A hexagon in the magnetic field B = 0.8

The vertices are (0, 0), (5, 0), (7, 1), (8, 3), (3, 6) and (0, 2). Bound the lowest eigenvalue λ₁ of the continuum (−i∇ − A)², with curl A = B and hard walls.

Bounds, including that on |A|, are rounded outwards (lower ones down, upper ones up). Percentages come from the printed bounds.

The flux is 0.8×31.5/2π = 4.01 quanta. Take A = B(−0.6y + 1.6, 0.4x − 1.2).

corner | A/B | squared
(0, 0) | (1.6, −1.2) | 4
(5, 0) | (1.6, 0.8) | 3.2
(7, 1) | (1, 1.6) | 3.56
(8, 3) | (−0.2, 2) | 4.04
(3, 6) | (−2, 0) | 4
(0, 2) | (0.4, −1.2) | 1.6

So |A| ≤ 2.01B, and by the triangle inequality no √λₙ moves faster than 2.01 per unit of B. If the bound so carried for level n exceeds Ritz value n − 1, Lehmann–Goerisch restores tight lower bounds below n. Each step thus spends at least one level. At B = 0, where Lehmann–Goerisch starts the chain from Liu's bound on a higher level, 0.65558 ≤ λ₁ ≤ 0.65560. Each row carries one bound to the next field, checks it against the Ritz value below it, and encloses λ₁ there.

at the old B | new B | carried bound | Ritz | λ₁
λ₂₉ ≥ 13.79 | 0.005 | (√13.79 − 0.01005)² ≥ 13.71 | λ₂₈ ≤ 13.55 | 0.6555 to 0.6557
λ₂₆ ≥ 12.61 | 0.02 | (√12.61 − 0.03015)² ≥ 12.39 | λ₂₅ ≤ 12.04 | 0.6557 to 0.6558
λ₂₅ ≥ 11.93 | 0.03 | (√11.93 − 0.0201)² ≥ 11.79 | λ₂₄ ≤ 11.54 | 0.6560 to 0.6561
λ₂₄ ≥ 11.44 | 0.035 | (√11.44 − 0.01005)² ≥ 11.37 | λ₂₃ ≤ 11.22 | 0.6561 to 0.6562
λ₂₃ ≥ 11.10 | 0.04 | (√11.10 − 0.01005)² ≥ 11.03 | λ₂₂ ≤ 10.77 | 0.6563 to 0.6564
λ₂₁ ≥ 10.52 | 0.06 | (√10.52 − 0.0402)² ≥ 10.26 | λ₂₀ ≤ 10.04 | 0.6573 to 0.6574
λ₂₀ ≥ 9.965 | 0.09 | (√9.965 − 0.0603)² ≥ 9.587 | λ₁₉ ≤ 9.488 | 0.6594 to 0.6595
λ₁₉ ≥ 9.394 | 0.13 | (√9.394 − 0.0804)² ≥ 8.907 | λ₁₈ ≤ 8.788 | 0.6636 to 0.6637
λ₁₈ ≥ 8.714 | 0.145 | (√8.714 − 0.03015)² ≥ 8.536 | λ₁₇ ≤ 8.416 | 0.6656 to 0.6657
λ₁₆ ≥ 8.306 | 0.19 | (√8.306 − 0.09045)² ≥ 7.792 | λ₁₅ ≤ 7.709 | 0.6728 to 0.6729
λ₁₅ ≥ 7.653 | 0.23 | (√7.653 − 0.0804)² ≥ 7.214 | λ₁₄ ≤ 7.165 | 0.6808 to 0.6809
λ₁₄ ≥ 7.105 | 0.26 | (√7.105 − 0.0603)² ≥ 6.787 | λ₁₃ ≤ 6.699 | 0.6878 to 0.6879
λ₁₃ ≥ 6.668 | 0.295 | (√6.668 − 0.07035)² ≥ 6.309 | λ₁₂ ≤ 6.248 | 0.6970 to 0.6971
λ₁₂ ≥ 6.218 | 0.32 | (√6.218 − 0.05025)² ≥ 5.969 | λ₁₁ ≤ 5.898 | 0.7042 to 0.7043
λ₁₁ ≥ 5.884 | 0.395 | (√5.884 − 0.15075)² ≥ 5.175 | λ₁₀ ≤ 5.141 | 0.7292 to 0.7294
λ₉ ≥ 5.019 | 0.465 | (√5.019 − 0.1407)² ≥ 4.408 | λ₈ ≤ 4.364 | 0.7570 to 0.7571
λ₈ ≥ 4.351 | 0.52 | (√4.351 − 0.11055)² ≥ 3.902 | λ₇ ≤ 3.874 | 0.7817 to 0.7818
λ₇ ≥ 3.861 | 0.565 | (√3.861 − 0.09045)² ≥ 3.513 | λ₆ ≤ 3.476 | 0.8037 to 0.8038
λ₆ ≥ 3.464 | 0.65 | (√3.464 − 0.17085)² ≥ 2.857 | λ₅ ≤ 2.818 | 0.8495 to 0.8496
λ₅ ≥ 2.814 | 0.69 | (√2.814 − 0.0804)² ≥ 2.550 | λ₄ ≤ 2.513 | 0.8728 to 0.8729
λ₄ ≥ 2.506 | 0.8 | (√2.506 − 0.2211)² ≥ 1.854 | λ₃ ≤ 1.793 | 0.942653 to 0.942670

After 21 steps with 646 quintic functions (8.1 s), 0.942653 ≤ λ₁ ≤ 0.942670, a width of 0.0059% of the magnetic shift, which is about 0.942670 − 0.65558 = 0.28709. Also 1.279 ≤ λ₂ ≤ 1.280 and 1.790 ≤ λ₃ ≤ 1.793. The Landau bound λ₁ ≥ B reaches 85% of λ₁, and the diamagnetic bound, which is the field-free 0.65558, reaches 70%. Uncertified, the field-free state has the position covariance C ≈ [1.30, 0.054; 0.054, 0.817], so its shift B² det C/tr C ≈ 0.320 in the best linear gauge is 1.11 times the true one.